Effective mass along ∇y from the ground state's density, in a rectangular lattice with plane group p2mg

In the infinite continuum, H = −∇² + (∇²√ρ)/√ρ has ground state √ρ, where

ρ = 1 + 0.5 C₁ + 0.5 C₂
C₁ = sin x sin y
C₂ = sin x sin 2y

The coordinates are the phases of the reciprocal basis vectors, in which ∇² = ∂x² + 1.5∂y². For small k along ∇y the lowest band is φ|k|². Bound φ = m/m*, which is also a mean-field condensate's superfluid fraction at this density.

Bounds are rounded outwards (lower ones down, upper ones up). Percentages come from the printed numbers.

For periodic u, the state √ρ exp(iκ(y + u)) has energy κ²J, where J = ⟨ρ|∇(y + u)|²⟩ is a mean over the cell. The best u is exact to order κ², so φ = min J/1.5. Subdividing the cell proves 0.11 ≤ ρ ≤ 1.89, so φ ≥ 0.11. By Cauchy–Schwarz, any conserved current also gives a lower bound. A uniform one gives φ ≥ 1/⟨1/ρ⟩ ≥ 0.79, and straight streamlines (Leggett) the mean of each line's harmonic mean, φ ≥ 0.82. At fixed y, ρ averages to 1, so no u(y) improves on φ ≤ 1.

Any u has a residual r = ∇·ρ∇(y + u), and correcting it would lower J by exactly ⟨r (−∇·ρ∇)⁻¹ r⟩. Replacing ρ there by its extremes puts the minimum between J − R/0.11 and J − R/1.89, where R = ⟨r (−∇²)⁻¹ r⟩. These ten waves are needed, with −∇²f = tf:

wave | t | mean square
f₁ = sin x cos y | 2.5 | 1/4
f₂ = sin x cos 2y | 7 | 1/4
f₃ = sin y | 1.5 | 1/2
f₄ = cos 2x sin y | 5.5 | 1/4
f₅ = sin 2y | 6 | 1/2
f₆ = cos 2x sin 2y | 10 | 1/4
f₇ = sin 3y | 13.5 | 1/2
f₈ = cos 2x sin 3y | 17.5 | 1/4
f₉ = sin 4y | 24 | 1/2
f₁₀ = cos 2x sin 4y | 28 | 1/4

∇y·∇C₁ = 1.5 f₁ and ∇y·∇C₂ = 3 f₂. So u = 0 has r = 0.75 f₁ + 1.5 f₂ and R = 0.75²×(1/4)/2.5 + 1.5²×(1/4)/7 ≈ 0.1366, giving 0.17 ≤ φ ≤ 0.96, which gains nothing from below. Next vary u in f₁ and f₂.

−∇·(C₁∇f₁) = (3/4) f₅ − (5/4) f₆
−∇·(C₂∇f₁) = −(3/8) f₃ − (1/8) f₄ + (9/8) f₇ − (13/8) f₈
−∇·(C₁∇f₂) = −(3/4) f₃ + (5/4) f₄ + (9/4) f₇ − (11/4) f₈
−∇·(C₂∇f₂) = 3 f₉ − (7/2) f₁₀

With coefficients c₁ and c₂, J = 1.5 − 0.375 c₁ − 0.75 c₂ + 0.625 c₁² + 1.75 c₂². Near its minimum, u = 0.3 f₁ + 0.21 f₂ has J ≈ 1.363 and
r = 0.03 f₂ + 0.135 f₃ − 0.1125 f₄ − 0.1125 f₅ + 0.1875 f₆ − 0.405 f₇ + 0.5325 f₈ − 0.315 f₉ + 0.3675 f₁₀.
Then R ≈ 0.0220 (its largest parts being 28% from f₇, 28% from f₃ and 18% from f₈), so 0.77 ≤ φ ≤ 0.91. The best u has the symmetry of ∇y·∇ρ, and all such waves up to a cutoff give:

symmetrized waves in u | J/1.5 ≤ | φ ≥ | φ ≤ | width/(1 − φ) | time
6 with t ≤ 7 | 0.904 | 0.802 | 0.898 | 84% | 0.8 ms
14 with t ≤ 17.5 | 0.894 | 0.851 | 0.892 | 36% | 5 ms
31 with t ≤ 42 | 0.8876 | 0.8790 | 0.8871 | 7.1% | 0.9 ms
70 with t ≤ 101.5 | 0.88593 | 0.88493 | 0.88588 | 0.83% | 1 ms
154 with t ≤ 230.5 | 0.885718 | 0.885666 | 0.885715 | 0.043% | 6 ms
339 with t ≤ 511 | 0.88570615 | 0.88570529 | 0.88570611 | 0.00072% | 10 ms

So 1.1290426 ≤ m*/m ≤ 1.1290438. Second order in ρ − 1 gives 1 − 0.1366/1.5, which is provably too high, by about 20% of 1 − φ. Along ∇x, φ lies in [0.963, 0.964], so that direction is lighter.

Changing the modulation gives:

ρ | second order | certified φ
1 + 0.25 C₁ + 0.25 C₂ | 0.977 | [0.976, 0.977]
1 + 0.5 C₂ | 0.946 | [0.943, 0.944]
1 + 0.5 C₁ | 0.963 | [0.961, 0.962]